A ground-state mean from energy bounds: a compass model in a field on two triangles that share a side

Each site has a spin ½ with Pauli matrices X, Y, Z, and a string is a product of these. Enclose ⟨O⟩ in any ground state, for
  (a) H = −2Z₁Z₂ − 2X₁X₃ − 2Y₂Y₃ − 4X₂X₄ − 2Z₃Z₄ − 2Z₁ − 2Z₂ − Z₃ − Z₄
    O = Y₂Y₃
  (b) H = −4Z₁Z₂ − 4X₁X₃ − 4Y₂Y₃ − 4X₂X₄ − 4Z₃Z₄ − Z₁ − Z₂ − Z₃ − Z₄
    O = Y₂Y₃

Bounds are rounded outwards (lower ones down, upper ones up). Percentages come from the rounded numbers as printed.

(a) For an upper bound, start from the state with Z₁ = Z₂ = Z₃ = Z₄ = 1. With c = cos θ and s = sin θ, U = exp(iθG/2) has U†PU = cP + i·sPG if P anticommutes with G. Apply U in turn for
  G = X₂Y₄, c₁ = 15/17, s₁ = −8/17
  G = X₁Y₃, c₂ = 24/25, s₂ = −7/25
  G = X₂Y₃, c₃ = 24/25, s₃ = 7/25
Only products of the fixed strings have nonzero means in the starting state, so ⟨Z₁Z₂⟩ = ⟨Z₃Z₄⟩ = c₁c₂c₃ = 1728/2125, ⟨X₁X₃⟩ = −s₂c₃ = 168/625, ⟨Y₂Y₃⟩ = c₁s₃ = 21/85, ⟨X₂X₄⟩ = −s₁ = 8/17, ⟨Z₁⟩ = c₂ = 24/25, ⟨Z₂⟩ = c₁c₃ = 72/85, ⟨Z₃⟩ = c₂c₃ = 576/625, ⟨Z₄⟩ = c₁ = 15/17. This gives ⟨H⟩ = −2·(1728/2125) − 2·(168/625) − 2·(21/85) − 4·(8/17) − 2·(1728/2125) − 2·(24/25) − 2·(72/85) − 576/625 − 15/17 ≤ −11.5848.

If K = H + λO has ⟨K⟩ ≥ L in every state, then in a ground state λ⟨O⟩ is at least L minus the trial energy.

For λ = 2, K = −2Z₁Z₂ − 2X₁X₃ − 4X₂X₄ − 2Z₃Z₄ − 2Z₁ − 2Z₂ − Z₃ − Z₄. On any set of mutually anticommuting strings P, Σ⟨P⟩² ≤ 1, because the operator Σ⟨P⟩P has the mean Σ⟨P⟩² and squares to that same number. These inequalities can be added with weights. The weighted sets
  2 × {X₁X₃, Z₁}
  1 × {X₁X₃, Z₃}
  2 × {Z₁Z₂, X₂X₄}
  2 × {X₂X₄, Z₂}
  1 × {X₂X₄, Z₄}
  2 × {X₂X₄, Z₃Z₄}
add up to 2⟨Z₁Z₂⟩² + 3⟨X₁X₃⟩² + 7⟨X₂X₄⟩² + 2⟨Z₃Z₄⟩² + 2⟨Z₁⟩² + 2⟨Z₂⟩² + ⟨Z₃⟩² + ⟨Z₄⟩² ≤ 10. By Cauchy–Schwarz, with each squared coupling divided by its coefficient in that sum,
  ⟨K⟩² ≤ 10·(4/2 + 4/3 + 16/7 + 4/2 + 4/2 + 4/2 + 1 + 1) = 2860/21,
so ⟨O⟩ ≥ (−√(2860/21) + 11.5848)/2 ≥ −0.043.

For λ = −3, K = −2Z₁Z₂ − 2X₁X₃ − 5Y₂Y₃ − 4X₂X₄ − 2Z₃Z₄ − 2Z₁ − 2Z₂ − Z₃ − Z₄. The weighted sets
  4 × {X₁X₃, Z₁}
  1 × {Z₁Z₂, X₁X₃, Y₂Y₃}
  2 × {X₁X₃, Y₂Y₃, Z₃}
  4 × {Z₁Z₂, Y₂Y₃, X₂X₄}
  5 × {Y₂Y₃, X₂X₄, Z₂}
  2 × {X₂X₄, Z₄}
  5 × {Y₂Y₃, X₂X₄, Z₃Z₄}
add up to 5⟨Z₁Z₂⟩² + 7⟨X₁X₃⟩² + 17⟨Y₂Y₃⟩² + 16⟨X₂X₄⟩² + 5⟨Z₃Z₄⟩² + 4⟨Z₁⟩² + 5⟨Z₂⟩² + 2⟨Z₃⟩² + 2⟨Z₄⟩² ≤ 23. By Cauchy–Schwarz,
  ⟨K⟩² ≤ 23·(4/5 + 4/7 + 25/17 + 16/16 + 4/5 + 4/4 + 4/5 + 1/2 + 1/2) = 101844/595,
so ⟨O⟩ ≤ (√(101844/595) − 11.5848)/3 ≤ 0.500.

Hence −0.043 ≤ ⟨O⟩ ≤ 0.500, which is 27% of [−1, 1]. Numerically (uncertified) ⟨O⟩ ≈ 0.231.

(b) For an upper bound, start from the state with Z₁ = Z₂ = Z₃ = Z₄ = 1. Apply U in turn for
  G = Y₁X₃, c₁ = 12/13, s₁ = −5/13
  G = X₂Y₄, c₂ = 12/13, s₂ = −5/13
  G = Y₂X₃Z₄, c₃ = 12/13, s₃ = 5/13
Then ⟨Z₁Z₂⟩ = ⟨Z₃Z₄⟩ = c₁c₂c₃ = 1728/2197, ⟨X₁X₃⟩ = −s₁ = 5/13, ⟨Y₂Y₃⟩ = c₁c₂s₃ = 720/2197, ⟨X₂X₄⟩ = −s₂ = 5/13, ⟨Z₁⟩ = c₁ = 12/13, ⟨Z₂⟩ = c₂c₃ = 144/169, ⟨Z₃⟩ = c₁c₃ = 144/169, ⟨Z₄⟩ = c₂ = 12/13. This gives ⟨H⟩ = −4·(1728/2197) − 4·(5/13) − 4·(720/2197) − 4·(5/13) − 4·(1728/2197) − 12/13 − 144/169 − 144/169 − 12/13 ≤ −14.2303.

For λ = 4, K = −4Z₁Z₂ − 4X₁X₃ − 4X₂X₄ − 4Z₃Z₄ − Z₁ − Z₂ − Z₃ − Z₄. The weighted sets
  4 × {Z₁Z₂, X₁X₃}
  1 × {X₁X₃, Z₁}
  1 × {X₁X₃, Z₃}
  1 × {X₂X₄, Z₂}
  1 × {X₂X₄, Z₄}
  4 × {X₂X₄, Z₃Z₄}
add up to 4⟨Z₁Z₂⟩² + 6⟨X₁X₃⟩² + 6⟨X₂X₄⟩² + 4⟨Z₃Z₄⟩² + ⟨Z₁⟩² + ⟨Z₂⟩² + ⟨Z₃⟩² + ⟨Z₄⟩² ≤ 12. By Cauchy–Schwarz,
  ⟨K⟩² ≤ 12·(16/4 + 16/6 + 16/6 + 16/4 + 1 + 1 + 1 + 1) = 208,
so ⟨O⟩ ≥ (−√208 + 14.2303)/4 ≥ −0.048.

For λ = −4, K = −4Z₁Z₂ − 4X₁X₃ − 8Y₂Y₃ − 4X₂X₄ − 4Z₃Z₄ − Z₁ − Z₂ − Z₃ − Z₄. The weighted sets
  1 × {X₁X₃, Z₁}
  5 × {Z₁Z₂, X₁X₃, Y₂Y₃}
  1 × {X₁X₃, Y₂Y₃, Z₃}
  1 × {Y₂Y₃, X₂X₄, Z₂}
  1 × {X₂X₄, Z₄}
  5 × {Y₂Y₃, X₂X₄, Z₃Z₄}
add up to 5⟨Z₁Z₂⟩² + 7⟨X₁X₃⟩² + 12⟨Y₂Y₃⟩² + 7⟨X₂X₄⟩² + 5⟨Z₃Z₄⟩² + ⟨Z₁⟩² + ⟨Z₂⟩² + ⟨Z₃⟩² + ⟨Z₄⟩² ≤ 14. By Cauchy–Schwarz,
  ⟨K⟩² ≤ 14·(16/5 + 16/7 + 64/12 + 16/7 + 16/5 + 1 + 1 + 1 + 1) = 4264/15,
so ⟨O⟩ ≤ (√(4264/15) − 14.2303)/4 ≤ 0.658.

Hence −0.048 ≤ ⟨O⟩ ≤ 0.658, which is 35% of [−1, 1]. Numerically ⟨O⟩ ≈ 0.320.